Ising model on the oblique lattice, with J₁, J₂, J₃, J₅, J₅′ and J₆

The infinite oblique lattice consists of the integer points (x, y), with metric R² = 3x² + 2xy + 4y². Each site has a spin σ = ±1, and H = Σ J σᵢσⱼ, counting each pair once, with couplings labelled by symmetry class.

class | R² | example | pairs per site
1 | 3 | (0,0) to (1,0) | 1
2 | 4 | (0,0) to (0,1) | 1
3 | 5 | (1,0) to (0,1) | 1
5 | 12 | (2,0) to (0,1), no site at its midpoint | 1
5′ | 12 | (0,0) to (2,0), a site at its midpoint | 1
6 | 15 | (1,0) to (0,2) | 1

Bound the ground-state energy per site, E₀, for (J₁, J₂, J₃, J₅, J₅′, J₆) = (−12, 5, −5, 4, 8, −13), (−4, 1, −1, −1, 1, 1), (3, −1, 1, 1, 3, 3), (−12, 4, −6, −9, 13, −10) and (4, 4, 2, −1, 1, 1).

With spatial averages C = ⟨σᵢσⱼ⟩, the energy per site is E = J₁C₁ + J₂C₂ + J₃C₃ + J₅C₅ + J₅′C₅′ + J₆C₆. An inequality that holds in every state of a small cluster can be averaged over all the cluster's symmetry images. That makes it a linear constraint on these moments in any configuration, periodic or not. Below, a, b, c, … are the values on a cluster's sites, in order, and brackets give the classes of their pairs. Each step adds a constraint that the last optimum violates, and minimizes E again. The steps were picked from a wider search, with the final certificate known.

For (−12, 5, −5, 4, 8, −13), E = −12C₁ + 5C₂ − 5C₃ + 4C₅ + 8C₅′ − 13C₆. Term by term, E ≥ −47 at the moments (C₁, C₂, C₃, C₅, C₅′, C₆) = (1, −1, 1, −1, −1, 1).
On the straight row a (0,0), b (1,0), c (2,0) [ab, bc in class 1; ac in 5′], ⟨(a−b+c)²⟩ = 3 − 4C₁ + 2C₅′ ≥ 1, as the sum is odd, so L₁ = 1 − 2C₁ + C₅′ ≥ 0. It was −2 at the last optimum; now linear programming gives E ≥ −35 at (0, −1, 1, −1, −1, 1).
On the triangle a (1,0), b (0,1), c (0,2) [bc in 2; ab in 3; ac in 6], (b+c−a)² ≥ 1 gives L₂ = 1 + C₂ − C₃ − C₆ ≥ 0. It was −2; now E ≥ −25 at (0, −1, −1, −1, −1, 1).
On (0,0), (2,0), (0,1) [ac in 2; bc in 5; ab in 5′], (a+b+c)² ≥ 1 gives L₃ = 1 + C₂ + C₅ + C₅′ ≥ 0. It was −2, but (0, 1, 1, −1, −1, 1) still reaches −25.
On (1,0), (2,0), (0,1) [ab in 1; ac in 3; bc in 5], (b+c−a)² ≥ 1 gives L₄ = 1 − C₁ − C₃ + C₅ ≥ 0. It was −1; now E ≥ −23 at (0, 1/2, 1/2, −1/2, −1, 1).
The certificate is E + 23 = 5L₁ + 3L₂ + 2L₃ + 2L₄ + (1 + C₅′) + 10(1 − C₆), in which no term is negative. From above, a search of periodic cells suggests σ = −1 only where 2x + y ≡ 0, 1, 2, 3 mod 8 (8-site cell). Per cell 4 of 8, 2 of 8, 2 of 8, 6 of 8, 8 of 8 and 0 of 8 pairs are antiparallel, which matches the optimum, so E₀ = −23.
Relative to the ordering energy (a uniformly random configuration’s energy minus this one’s), 23, the gap went 104%, 52%, 8.7%, 8.7%, 0, and dropping one constraint reopens it to 43% (L₁), 23% (L₂), 8.7% (L₃) or 8.7% (L₄). As C₂ = 1/2 + (1/4)L₁ + (1/2)L₂ + (1/2)L₃ − (1/2)L₄ − (3/4)(1 + C₅′) − (1/2)(1 − C₆), any configuration within ε of E₀ has 1/2 − (3/4)ε ≤ C₂ ≤ 1/2 + (1/4)ε.

For (−4, 1, −1, −1, 1, 1), E = −4C₁ + C₂ − C₃ − C₅ + C₅′ + C₆. With L₁ to L₄, E ≥ −7 at (1, −1, 1, 1, 1, −1).
On (0,0), (1,0), (0,1) [ab in 1; ac in 2; bc in 3], (a−b+c)² ≥ 1 gives L₅ = 1 − C₁ + C₂ − C₃ ≥ 0. It was −2; now E ≥ −5 at (1, −1, −1, 1, 1, −1).
On the sites of L₄, (a−b+c)² ≥ 1 gives L₆ = 1 − C₁ + C₃ − C₅ ≥ 0. It was −2, but (1, 1, 1, 1, 1, −1) still reaches −5.
On the sites of L₂, (a−b+c)² ≥ 1 gives L₇ = 1 − C₂ − C₃ + C₆ ≥ 0. It was −2; now E ≥ −13/3 at (1/3, −1/3, 1/3, 1, −1/3, −1).
The certificate is E + 13/3 = L₁ + (4/3)L₅ + (2/3)L₆ + (1/3)L₇ + (1/3)(1 − C₅) + (2/3)(1 + C₆). Take σ = −1 only where x + 2y ≡ 0, 1, 2 mod 6 (6-site cell). Per cell 2 of 6, 4 of 6, 2 of 6, 0 of 6, 4 of 6 and 6 of 6 pairs are antiparallel, which matches the optimum, so E₀ = −13/3.
Relative to the ordering energy, 13/3, the gap went 62%, 15%, 15%, 0, and dropping one constraint reopens it to 38% (L₁), 62% (L₅), 15% (L₆) or 15% (L₇). For general couplings the multipliers are J₅′ on L₁, (J₂ − J₁ − J₃ − 2J₅′)/3 on L₅, (J₃ − 2J₁ − J₂ − 4J₅′)/3 on L₆, (−J₁ − 2J₂ − J₃ − 2J₅′)/3 on L₇, (2J₁ + J₂ − J₃ − 3J₅ + 4J₅′)/3 on (1 − C₅) and (J₁ + 2J₂ + J₃ + 2J₅′ + 3J₆)/3 on (1 + C₆). Varying J₅ alone, the proof holds for J₅ ≤ −2/3. Above −2/3 the structure is beaten by σ = −1 only where y ≡ 0, 1 mod 4 (4-site cell), with moments (1, 0, 0, 0, 1, −1).

For (3, −1, 1, 1, 3, 3), E = 3C₁ − C₂ + C₃ + C₅ + 3C₅′ + 3C₆. With L₁ to L₇, E ≥ −12 at (−1, 1, −1, −1, −1, −1).
On the sites of L₁, (a+b+c)² ≥ 1 gives L₈ = 1 + 2C₁ + C₅′ ≥ 0. It was −2; now E ≥ −9 at (0, 1, −1, −1, −1, −1).
On the sites of L₄, (a+b+c)² ≥ 1 gives L₉ = 1 + C₁ + C₃ + C₅ ≥ 0. It was −1; now E ≥ −8 at (0, 1, −1, 0, −1, −1).
On the sites of L₃, (a+b−c)² ≥ 1 gives L₁₀ = 1 − C₂ − C₅ + C₅′ ≥ 0. It was −1; now E ≥ −15/2 at (0, 1/2, −1/2, −1/2, −1, −1).
The certificate is E + 15/2 = (1/2)L₇ + (3/4)L₈ + (3/2)L₉ + (1/2)L₁₀ + (7/4)(1 + C₅′) + (5/2)(1 + C₆). Take σ = −1 only where 2x − y ≡ 0, 1, 2, 3 mod 8 (8-site cell). Per cell 4 of 8, 2 of 8, 6 of 8, 6 of 8, 8 of 8 and 8 of 8 pairs are antiparallel, which matches the optimum, so E₀ = −15/2.
Relative to the ordering energy, 15/2, the gap went 60%, 20%, 6.7%, 0, and dropping one constraint reopens it to 6.7% (L₇), 20% (L₈), 20% (L₉) or 6.7% (L₁₀). The simpler choice of σ = −1 only where x ≡ 0, 1 mod 4 (4-site cell) has moments (0, 1, 0, −1, −1, 0), so the certificate's nonzero term is 1 + C₆ = 1, and it lies (5/2)·1 = 5/2 above the lower bound.

For (−12, 4, −6, −9, 13, −10), E = −12C₁ + 4C₂ − 6C₃ − 9C₅ + 13C₅′ − 10C₆. With L₁ to L₁₀, E ≥ −53/2 at (0, −1/2, −1/2, 1/2, −1, 1).
The certificate is E + 53/2 = (17/4)L₁ + (19/2)L₂ + (7/2)L₆ + (11/2)L₁₀ + (13/4)(1 + C₅′) + (1/2)(1 − C₆). Take σ = −1 only where 2x + y ≡ 0, 1, 3, 6 mod 8 (8-site cell). Per cell 4 of 8, 6 of 8, 6 of 8, 2 of 8, 8 of 8 and 0 of 8 pairs are antiparallel, which matches the optimum, so E₀ = −53/2.
Relative to the ordering energy, 53/2, dropping one constraint reopens the gap to 32% (L₁), 36% (L₂), 13% (L₆) or 28% (L₁₀). For general couplings the multipliers are (J₅ − 2J₁ − J₂ − J₃)/4 on L₁, (J₂ − J₃ − J₅)/2 on L₂, (J₂ + J₃ − J₅)/2 on L₆, (−J₂ − J₃ − J₅)/2 on L₁₀, (2J₁ + 3J₂ + 3J₃ + J₅ + 4J₅′)/4 on (1 + C₅′) and (J₃ + J₅ − J₂ − 2J₆)/2 on (1 − C₆). Varying J₃ alone, the proof holds for −7 ≤ J₃ ≤ 5. Below −7 the structure is beaten by σ = −1 only where x + 2y ≡ 0, 1 mod 4 (4-site cell), with moments (0, −1, 0, 1, −1, 0).

For (4, 4, 2, −1, 1, 1), E = 4C₁ + 4C₂ + 2C₃ − C₅ + C₅′ + C₆. With L₁ to L₁₀, E ≥ −11 at (−1, −1, −1, 1, 1, −1).
On the sites of L₅, (a+b+c)² ≥ 1 gives L₁₁ = 1 + C₁ + C₂ + C₃ ≥ 0. It was −2; now E ≥ −7 at (−1, −1, 1, 1, 1, −1).
On the sites of L₄, (a+b−c)² ≥ 1 gives L₁₂ = 1 + C₁ − C₃ − C₅ ≥ 0. It was −2, but (0, −1, 0, 1, −1, −1) still reaches −7.
On the sites of L₂, (a+b+c)² ≥ 1 gives L₁₃ = 1 + C₂ + C₃ + C₆ ≥ 0. It was −1; now E ≥ −6 at (0, −1, 0, 1, −1, 0).
The certificate is E + 6 = L₈ + (3/2)L₁₁ + (1/2)L₁₂ + L₁₃ + (3/2)(1 + C₂) + (1/2)(1 − C₅). Take σ = −1 only where x + 2y ≡ 0, 1 mod 4 (4-site cell). Per cell 2 of 4, 4 of 4, 2 of 4, 0 of 4, 4 of 4 and 2 of 4 pairs are antiparallel, which matches the optimum, so E₀ = −6.
Relative to the ordering energy, 6, the gap went 83%, 17%, 17%, 0, and dropping one constraint reopens it to 50% (L₁₁), 17% (L₁₂) or 17% (L₁₃). Dropping just L₈ costs nothing. As C₅′ = −1 + L₈ − L₁₁ − L₁₂ + (1 + C₂) + (1 − C₅), and C₅′ ≥ −1 always, any configuration within ε of E₀ has −1 ≤ C₅′ ≤ −1 + 2ε.

The searches whose results were kept took 0.4 s.